Quantum Max Cut on a tube of 4 stacked squares

On 16 qubits, hᵢⱼ = (1 − SWAPᵢⱼ)/2 projects on a singlet. Bound the top eigenvalue λ of Σ hᵢⱼ over the 28 edges 1–2, 1–4, 1–5, 2–3, 2–6, 3–4, 3–7, 4–8, 5–6, 5–8, 5–9, 6–7, 6–10, 7–8, 7–11, 8–12, 9–10, 9–12, 9–13, 10–11, 10–14, 11–12, 11–15, 12–16, 13–14, 13–16, 14–15, 15–16.

Bounds are rounded outwards (lower ones down, upper ones up). Percentages come from the printed bounds, and the share of λ that the cut achieves is rounded down.

Any state's score bounds λ from below. A maximum cut, {1,3,6,8,9,11,14,16} | {2,4,5,7,10,12,13,15}, takes every edge, and scores 28/2 as a product state. Singlets on the matching 1–5, 2–6, 3–7, 4–8, 9–13, 10–14, 11–15, 12–16 leave 1/4 on the other edges, and score 8 + 20/4 = 13.

From above, a star of d edges has Σh ≤ (d+1)/2, so the positive parts of 2⟨h⟩ − 1 form a fractional matching. Its dual, yᵢ + yⱼ ≥ 1 with y = 1 on {2,4,5,7,10,12,13,15} (0 elsewhere), gives λ ≤ (28 + 8)/2 = 18.

Squares of Hermitian operators are nonnegative, and expand by h² = h and {hᵢⱼ, hᵢₖ} = (hᵢⱼ + hᵢₖ − hⱼₖ)/2. Images are under the 16 symmetries generated by (1 2)(3 4)(5 6)(7 8)(9 10)(11 12)(13 14)(15 16), (2 4)(6 8)(10 12)(14 16) and (1 13)(2 14)(3 15)(4 16)(5 9)(6 10)(7 11)(8 12).
  (2 − (h₁,₂ + h₁,₄ + h₁,₅))² = 4 − 2(h₁,₂ + h₁,₄ + h₁,₅) − 0.5(h₂,₄ + h₂,₅ + h₄,₅), weight 5, 8 images
  (5 − 2(h₁,₅ + h₅,₆ + h₅,₈ + h₅,₉))² = 25 − 10(h₁,₅ + h₅,₆ + h₅,₈ + h₅,₉) − 2(h₁,₆ + h₁,₈ + h₁,₉ + h₆,₈ + h₆,₉ + h₈,₉), weight 1, 8 images
The weighted sum is ≥ 0, with constant 8×5×4 + 8×25 = 360. Dropping non-edges, each coefficient of −h should reach 20:
  8 edges like 1–2: 2×5×2 = 20
  8 edges like 1–5: 5×2 + 10 = 20
  8 edges like 5–6: 2×10 = 20
  5–9, 6–10, 7–11, 8–12: 2×10 = 20
So λ ≤ 360/20 = 18.

Diagonalization certifies 17.2642 ≤ λ ≤ 17.2643. Measured from the lower end, the stars are 4.3% off and these squares 4.3%. At level k of a hierarchy, a semidefinite program finds the best sum of squares of degree-k polynomials in Paulis or swaps:
  Pauli level 1 (16 moments): λ ≤ 28.0001, 62% off
  swap level 1 (448 moments, 0.2 s): λ ≤ 17.4468, 1.1% off
  Pauli level 2 (448 moments, 0.8 s): λ ≤ 17.3760, 0.65% off

Uncertified ⟨h⟩ at swap level 1 (in brackets, the top eigenstate), for one edge of each symmetry class: 0.67 (0.66) on 1–2, 0.62 (0.61) on 1–5, 0.61 (0.61) on 5–6, 0.58 (0.56) on 5–9.

Total spin 8 scores 0. For each lower total spin S, the top eigenvalue, and its bound from swap level 1 with ⟨hS²⟩ = S(S+1)⟨h⟩ imposed:
  S = 7, irrep [15,1], dimension 16 − 1 = 15: x/2 ≈ 3.707, where x² − 12x + 34 = 0; bound 3.715
  S = 6, irrep [14,2], dimension 120 − 16 = 104: 6.966; bound 7.252
  S = 5, irrep [13,3], dimension 560 − 120 = 440: 9.770; bound 10.278
  S = 4, irrep [12,4], dimension 1820 − 560 = 1260: 12.192; bound 12.682
  S = 3, irrep [11,5], dimension 4368 − 1820 = 2548: 14.149; bound 14.591
  S = 2, irrep [10,6], dimension 8008 − 4368 = 3640: 15.650; bound 16.021
  S = 1, irrep [9,7], dimension 11440 − 8008 = 3432: 16.689; bound 16.972
  S = 0, irrep [8,8], dimension 12870 − 11440 = 1430: 17.264; bound 17.447
Only S = 0 has a bound reaching λ.

By the printed squares alone, the cut achieves 14/18 ≥ 77.7% of λ.